Order of two Bloch levels at Γ in a base-centred orthorhombic lattice with space group Cmce

A particle in the infinite continuum has H = −∇² + V, with

V = −0.3 C₁ − 0.6 C₂ + 0.4 C₃
C₁ = cos 2z
C₂ = cos x cos y cos z
C₃ = cos x sin y sin 2z

The coordinates are the phases bᵢ·r of the conventional cell's reciprocal basis, so ∇² = ∂x² + 1.5∂y² + 0.5∂z², with energies in units of ħ²b₁²/2m. Reciprocal vectors G = (h, j, l) have integer entries with h + j even, and |G|² = h² + 1.5j² + 0.5l².

At Bloch vector k = (0, 0, 0), sector A is even under (x, y, z) → (−x, y, z) and (−x + π, y, −z + π), and odd under (x + π, −y, z + π). Sector B is even under (−x, y, z), and odd under (x + π, y, −z + π) and (x + π, −y, z + π). Bound their lowest levels, E_A and E_B, and Δ = E_B − E_A.

Bounds are rounded outwards (lower ones down, upper ones up), and each term in a sum's upper bound is rounded up. Percentages and bounds on Δ come from the printed numbers.

Term by term V ≥ −(0.3×1 + 0.6×1 + 0.4×1) = −1.3, and subdividing the cell proves V ≥ v = −0.901.

Sector A has symmetrized waves of kinetic energy 0.5, 3, 4.5, …, of which five are needed.

function | kinetic energy t | mean square
f₁ = sin z | 0.5 | 1/2
f₂ = cos x sin y cos z | 3 | 1/8
f₃ = cos x cos y sin 2z | 4.5 | 1/8
f₄ = sin 3z | 4.5 | 1/2
f₅ = cos x sin y cos 3z | 7 | 1/8

C₁f₁ = −(1/2) f₁ + (1/2) f₄
C₂f₁ = (1/2) f₃
C₃f₁ = (1/2) f₂ − (1/2) f₅
Vf₁ = 0.15 f₁ + 0.2 f₂ − 0.3 f₃ − 0.15 f₄ − 0.2 f₅

So f₁ has energy θ = 0.5 + 0.15 = 0.65, and squared couplings (after normalization) w₂ = 0.2²/4 = 0.01, w₃ = 0.3²/4 = 0.0225, w₄ = 0.15² = 0.0225 and w₅ = 0.2²/4 = 0.01. Orthogonal to f₁, H ≥ t + v ≥ 3 − 0.901 = 2.099. By the Schur complement, any E below 2.099 with Σ w/(t + v − E) ≤ θ − E is a lower bound. At E = 0.626 the sum is 0.01/1.473 + 0.045/2.973 + 0.01/5.473 ≤ 0.0068 + 0.0152 + 0.0019 = 0.0239, and θ − E = 0.024, so E_A ≥ 0.626. Temple's inequality, with variance Σw = 0.065 and the second level at least 2.099, gives 0.65 − 0.065/1.449 ≥ 0.605. V averages 0 in f₃, so f₁ + u f₃ has energy (0.65 − 0.15 u + 1.125 u²)/(1 + 0.25 u²), and u = 0.078 gives E_A ≤ 0.645.

Sector B starts at t = 0.5, 2.5, 3, …, of which six are needed.

function | t | mean square
g₁ = cos z | 0.5 | 1/2
g₂ = cos x cos y | 2.5 | 1/4
g₃ = cos x sin y sin z | 3 | 1/8
g₄ = cos x cos y cos 2z | 4.5 | 1/8
g₅ = cos 3z | 4.5 | 1/2
g₆ = cos x sin y sin 3z | 7 | 1/8

C₁g₁ = (1/2) g₁ + (1/2) g₅
C₂g₁ = (1/2) g₂ + (1/2) g₄
C₃g₁ = (1/2) g₃ + (1/2) g₆
Vg₁ = −0.15 g₁ − 0.3 g₂ + 0.2 g₃ − 0.3 g₄ − 0.15 g₅ + 0.2 g₆

Here θ = 0.5 − 0.15 = 0.35, and w₂ = 0.3²/2 = 0.045, w₃ = 0.2²/4 = 0.01, w₄ = 0.3²/4 = 0.0225, w₅ = 0.15² = 0.0225 and w₆ = 0.2²/4 = 0.01. E must stay below 2.5 − 0.901 = 1.599. At E = 0.294 the sum is 0.045/1.305 + 0.01/1.805 + 0.045/3.305 + 0.01/5.805 ≤ 0.0345 + 0.0056 + 0.0137 + 0.0018 = 0.0556, and θ − E = 0.056, so E_B ≥ 0.294. Temple's inequality, with variance Σw = 0.11, gives 0.35 − 0.11/1.249 ≥ 0.261. V averages 0 in g₂, so g₁ + u g₂ has energy (0.35 − 0.3 u + 1.25 u²)/(1 + 0.5 u²), and u = 0.14 gives E_B ≤ 0.330.

So far −0.351 ≤ Δ ≤ −0.296, which already puts B lower. Now let P project on a sector's n functions of least kinetic energy, listed above or not. Ritz's upper bound ignores the rest. Schur's lower bound keeps the couplings to them, but lowers V to −0.901 among them. Aronszajn's lowers W = V + 0.901 ≥ 0 to WP(PWP)⁻¹PW, and also bounds the second level, which Temple's inequality needs.

sector | n | Ritz (upper) | Schur | Aronszajn | Temple | (upper − best lower)/splitting | time
A | 1 | 0.650 | 0.626 | 0.626 | 0.605 | 7.5% | 4 ms
A | 5 | 0.6330 | 0.6313 | 0.6313 | 0.6288 | 0.53% | 5 ms
A | 11 | 0.631598 | 0.631572 | 0.631572 | 0.631480 | 0.0081% | 5 ms
A | 26 | 0.63157469 | 0.63157396 | 0.63157397 | 0.63156921 | 0.00022% | 7 ms
B | 1 | 0.350 | 0.294 | 0.298 | 0.267 | 16% | 4 ms
B | 3 | 0.326 | 0.308 | 0.309 | 0.296 | 5.3% | 4 ms
B | 7 | 0.3132 | 0.3111 | 0.3112 | 0.3077 | 0.62% | 4 ms
B | 16 | 0.3114580 | 0.3114489 | 0.3114490 | 0.3114025 | 0.0028% | 5 ms
B | 37 | 0.31144948 | 0.31144946 | 0.31144946 | 0.31144941 | 6.2×10⁻⁶% | 5 ms

Hence −0.32012523 ≤ Δ ≤ −0.32012449, and B is lower. Among all the levels at this k (uncertified), E_A is band 3 and E_B is band 2.

First-order perturbation theory gives Δ = −0.3. Second order gives 0.65 − 0.01/2.5 − 0.045/4 − 0.01/6.5 ≈ 0.63321 for A, which is provably too high, by about 0.51% of |Δ|. For B it gives 0.35 − 0.045/2 − 0.01/2.5 − 0.045/4 − 0.01/6.5 ≈ 0.31071, which is provably too low, by about 0.23% of |Δ|.

Against E_A ≈ 0.63157400 (from a more precise calculation), at n = 11 the Ritz value, 0.63159756, is 0.00002356 too high and the Schur bound, 0.63157214, is 0.00000186 too low. The omitted part of the state has mean kinetic energy 11 and mean potential −0.13 (uncertified), where the bound assumes −0.901. Giving every omitted function the least of their kinetic energies, 10.5, makes the Schur bound 0.63156879, which multiplies its error by 2.8. Using the floor −1.3 instead makes the Schur bound 0.63157106, which multiplies its error by 1.6.